The 4fφ level of BLi⁷⁺ at R = 4 bohr

An electron in ℝ³ has H = −½Δ − 5/r_A − 3/r_B in atomic units, with A and B fixed 4 apart. In ξ = (r_A+r_B)/4 and η = (r_B−r_A)/4, 4fφ has axial angular momentum m = 3, no node in ξ and no node in η. We enclose the 4fφ eigenvalue E.

Bounds are rounded outwards (lower ones down, upper ones up). Gaps and percentages come from the printed numbers, unless stated otherwise.

At R = 0 the level is the 4f state of charge 8, at −2. At large R, 4fφ becomes A's n = 4 parabolic state with n₁ = 0, n₂ = 0, at −25/32.

With E = −(1/8)p², 2r_Ar_B(H−E) splits into
X = −∂(ξ²−1)∂ + 9/(ξ²−1) + p²(ξ²−1) − 32ξ on ξ > 1 and Y = −∂(1−η²)∂ + 9/(1−η²) + p²(1−η²) − 8η on |η| < 1.
Let α be X's lowest eigenvalue, and β Y's lowest. Both grow with p, and they cancel at the p of 4fφ. So any p and λ with α ≥ λ ≥ −β prove E ≥ −(1/8)p², and the reverse inequalities prove the reverse.

For a lower bound take p = 3.42 and λ = −20.3, and put ν = 32/2p = 800/171 and x = 6.84(ξ−1). Expand in Laguerre functions, f = x^(3/2) e^(−x/2) Σ cₖLₖ⁽³⁾(x), whose squared norms go as the binomials C(k+3,3). X is the diagonal 13.68(k+2) − ν(ν−1) − 32, plus D†D with D = x d/dx + x/2 − 629/171, minus 30.78/(x+13.68). D†D is a sum of squares that link neighbouring k. The last term is −9/4 plus more squares, since f²x/(x+13.68) is the minimum of (f−d)² + xd²/13.68 over a second series d with coefficients dₖ. Dropping the squares that reach k ≥ 2 can only lower X + 20.3. It leaves a diagonal tail ≥ 23.5 and this form, exact in the proof and rounded here:
−3.799c₀² + 39.53c₁² + (2.178c₀ + 4c₁)² + 2.25(c₀ − d₀)² + 9(c₁ − d₁)² + 0.6579(d₀ − d₁)².
Gaussian elimination, here and below on the exact form, gives the pivots 2.91 (d₀), 1.46 (c₀), 9.33 (d₁), 8.57 (c₁). Each negative one counts an eigenvalue under λ, and with no negative pivot, α ≥ −20.3.

On series Σ (2l+1)uₗPₗ⁽³⁾(η) of associated Legendre functions, Y − 20.3 has the form Σ C(l+3,6)[(2l+1)(l²+l−28.3)uₗ² + 8(l+4)(uₗ−uₗ₊₁)² + 11.6964(l+4)(l+5)(uₗ−uₗ₊₂)²/(2l+3)]. Dropping the squares that reach l ≥ 7 leaves a tail ≥ 27.7 and this symmetric 4×4 band matrix:
l | diagonal | to l+1 | to l+2 | pivot
3 | 14.68 | −56 | −72.78 | 14.7
4 | 517.0 | −448 | −535.9 | 303
5 | 3060 | −2016 | – | 964
6 | 17512 | – | – | 5277
With no negative pivot, β ≥ 20.3 and E ≥ −(1/8)(3.42)² ≥ −1.463.

For an upper bound keep every square, but set the coefficients with k ≥ 2 or l ≥ 7 to zero, which can only raise α and β. At p = 3.37, λ = −20.7 and ν = 1600/337, X + 20.7 gives
−4.384c₀² + 36.39c₁² + (2.248c₀ + 4c₁)² + 4(1.248c₁)² + 2.25(c₀ − d₀)² + 9(c₁ − d₁)² + 0.6677(d₀ − d₁)² + 3.338d₁²,
which is about −0.37 at (d₀, c₀, d₁, c₁) = (6, 8, 0, −1), so α < −20.7. Y − 20.7 gives Σ C(l+3,6)[(2l+1)(l²+l−28.7)uₗ² + 8(l+4)(uₗ−uₗ₊₁)² + 11.3569(l+4)(l+5)(uₗ−uₗ₊₂)²/(2l+3)], which is about −21 at (u₃, u₄, u₅, u₆) = (35, 5, 1, 0). So β < 20.7 and E < −1.419.

Keeping N Laguerre and L Legendre terms, and tuning p, gives these bounds on E. The spreads are the distances between the two bounds on α, and on β, at the true p.
N | L | α spread | β spread | lower | upper | gap/(−E) | time
0 | 0 | – | – | −2.85 | none | – | 6 ms
2 | 2 | 0.1 | 11 | −2.19 | −1.40 | 55% | 7 ms
2 | 4 | 0.1 | 0.5 | −1.449 | −1.424 | 1.8% | 7 ms
3 | 6 | 6×10⁻⁵ | 0.001 | −1.426045 | −1.425982 | 0.0044% | 8 ms
3 | 8 | 6×10⁻⁵ | 2×10⁻⁶ | −1.4259866 | −1.4259839 | 0.00019% | 6 ms
4 | 8 | 2×10⁻⁷ | 2×10⁻⁶ | −1.425984721 | −1.425984621 | 7.0×10⁻⁶% | 8 ms
The first row, with no squares, solves 8p + 16/p − 256/p² = 30.25. With long cuts but one whole group of squares omitted, the bound is −2.07 without p²(1−η²) (45% too low), −1.72 without 8(1−η) (21% too low), −1.56 without D†D (9.4% too low) and −1.451 without the differences of the dₖ (1.8% too low).

Uncertified, the eigenfunctions of X and Y for 4fφ have ⟨ξ⟩ = 1.780, ⟨ξ²⟩ = 3.305, ⟨η⟩ = 0.303 and ⟨η²⟩ = 0.194. So ⟨1/r_A⟩ = (1/2)(1.780 + 0.303)/(3.305 − 0.194) = 0.335, ⟨1/r_B⟩ = (1/2)(1.780 − 0.303)/(3.305 − 0.194) = 0.237. Their unrounded values give ⟨−½Δ⟩ = 0.960 and, by the virial theorem, dE/dR = 0.12.

Stretching BLi⁷⁺ in 4fφ, cuts that reach a gap of 0.01% before rounding give:
R | p | N | L | E
2 | 1.9 | 3 | 5 | [−1.7232, −1.7231]
4 | 3.4 | 3 | 6 | [−1.4261, −1.4259]
6 | 4.7 | 3 | 8 | [−1.2456, −1.2455]
10 | 7.3 | 3 | 10 | [−1.0716, −1.0715]
15 | 10 | 3 | 12 | [−0.97801, −0.97794]
30 | 20 | 3 | 17 | [−0.88085, −0.88076]